Quantum bond vibrations in a C₁₇H₁₃⁻ skeleton with three six-membered rings

In a Su–Schrieffer–Heeger model without Coulomb terms, 18 π electrons in all, each of spin ½, move on 17 carbon atoms, bonded along 1–2–3–4–5–6–7–2, 5–11–10–9–8–6, 8–12–13–14–15–16–17–12. The one-electron matrix h has −t on each of the 19 bonds, and each t is the coordinate of its own untruncated oscillator, with the potential (t − 1)²/κ and the quantum ω. In units of an unstrained bond's hopping, κ = 1 and ω = 0.05. Enclose the ground energy E, counted from the free oscillators' zero-point energy.

Bounds are rounded outwards (lower ones down, upper ones up), and both terms of a bond's energy are rounded so as to lower it. The tables' gaps come from the printed numbers.

At t = 1, det(x + h) = x(x − 1)²(x + 1)²(x¹² − 17x¹⁰ + 110x⁸ − 341x⁶ + 520x⁴ − 351x² + 71). The occupied Hückel levels are −2.428, −2.080, −1.750, −1.445, −1.135, −1.000, −1.000, −0.581, 0, which before rounding give −22.839. A Lewis structure that doubles 2–7, 3–4, 5–11, 6–8, 9–10, 12–17, 13–14, 15–16, at t = 2, gives E ≤ −8·3 = −24.

At any geometry the electrons' energy is at least −tr|X| + μ, with X = h − μ, and tr|X| ≤ tr(A + XA⁻¹X)/2 for every matrix A > 0. That is quadratic in the t's, so H lies above a set of softened harmonic oscillators. For μ = 0 and a diagonal A, each atom adds −A/2. A bond gains −ct², with c the mean of 1/A on its two atoms, and its ground energy is −c/(1 − κc) + (ω/2)(√(1 − κc) − 1).
A = 2.5, as in McClelland's bound, gives E ≥ −17·1.25 − 19(0.6667 + 0.0057) = −34.0256. Better, take A = 1.8 on the one atom with one bond, 2.4 on the eleven atoms with two bonds and 2.8 on the five atoms with three bonds:
one bond of type 1–3: c = 115/252, 1 − κc = 137/252, energy −0.8395 − 0.0066
seven bonds of type 2–2: c = 5/12, 1 − κc = 7/12, energy −0.7143 − 0.006
eight bonds of type 2–3: c = 65/168, 1 − κc = 103/168, energy −0.6311 − 0.0055
three bonds of type 3–3: c = 5/14, 1 − κc = 9/14, energy −0.5556 − 0.005
So E ≥ −(1·1.8 + 11·2.4 + 5·2.8)/2 − 1·0.8461 − 7·0.7203 − 8·0.6366 − 3·0.5606 = −33.7628.

From above, relaxing the bonds to t = 1 + κp, with p the bond order, moves the levels to −3.78, −3.36, −2.82, −2.30, −1.79, −1.68, −1.68, −1.08, 0, at an elastic cost of 7.105. From the unrounded levels, that determinant gives E ≤ −29.900, and mixing in states with one phonon and one electron–hole pair gives E ≤ −29.940 (50 ms). The unrounded levels' HOMO–LUMO gap goes from 0.581 to 1.083. The tables give upper minus lower bound relative to the upper bound's gain over Hückel, here 7.101. The choice A = |X|, with μ at the Fermi level, makes the inequality exact at one geometry. At the relaxed one its diagonal is 1.47, 2.60, 2.12, 2.18, 2.43, 2.49, 1.95, 2.38, 2.15, 2.19, 2.14, 2.47, 2.16, 2.23, 2.19, 2.23, 2.16. The first two rows are worked above, and the last bound is a separate certificate with a full matrix A.
A | E ≥ | gap
a number | −34.0256 | 58%
by number of bonds | −33.7628 | 54%
|X| with every t ≈ 1.60 | no bound: the oscillators are unstable | undefined
|X| at the relaxed geometry | no bound: the oscillators are unstable | undefined
optimized (0.2 s) | −30.089 | 2.1%

The optimized A leaves frequencies of 0.21 to 0.79 times ω. Against the determinant it loses 0.189, 2.7% of that in the potential's minimum and 97.3% in zero-point energy, while the phonon admixture gains 0.040. Uncertified:
bonds | Hückel p | relaxed t | mean t in the lower bound
1–2 | 0.65 | 1.73 | 1.72
2–3 | 0.48 | 1.41 | 1.41
2–7 | 0.54 | 1.51 | 1.51
3–4 | 0.78 | 1.83 | 1.82
4–5 | 0.52 | 1.46 | 1.46
5–6 | 0.50 | 1.51 | 1.50
5–11 | 0.58 | 1.60 | 1.59
6–7 | 0.61 | 1.63 | 1.63
6–8 | 0.49 | 1.47 | 1.47
8–9 | 0.66 | 1.70 | 1.68
8–12 | 0.40 | 1.34 | 1.35
9–10 | 0.63 | 1.60 | 1.60
10–11 | 0.69 | 1.70 | 1.69
12–13, 12–17 | 0.61 | 1.62 | 1.61
13–14, 16–17 | 0.68 | 1.68 | 1.68
14–15, 15–16 | 0.66 | 1.66 | 1.65

one change | range of relaxed t | E ≥, relaxed A | E ≥, optimized A | E ≤ | gap
ω = 0.03 | as above | unstable | −30.015 | −29.925 | 1.3%
ω = 0.3 | as above | unstable | −30.937 | −30.114 | 11%
ω = 0.5 | as above | unstable | −31.558 | −30.229 | 18%
ω = 1 | as above | unstable | −32.987 | −30.460 | 33%
κ = 0.1 | 1.04 to 1.08 | −23.566 | −23.566 | −23.547 | 2.7%
κ = 0.2 | 1.08 to 1.16 | −24.291 | −24.291 | −24.256 | 2.5%
κ = 0.3 | 1.11 to 1.24 | −25.016 | −25.015 | −24.964 | 2.4%
κ = 1.2 | 1.39 to 2.01 | unstable | −31.545 | −31.368 | 2.1%
κ = 1.5 | 1.47 to 2.28 | unstable | −33.743 | −33.514 | 2.1%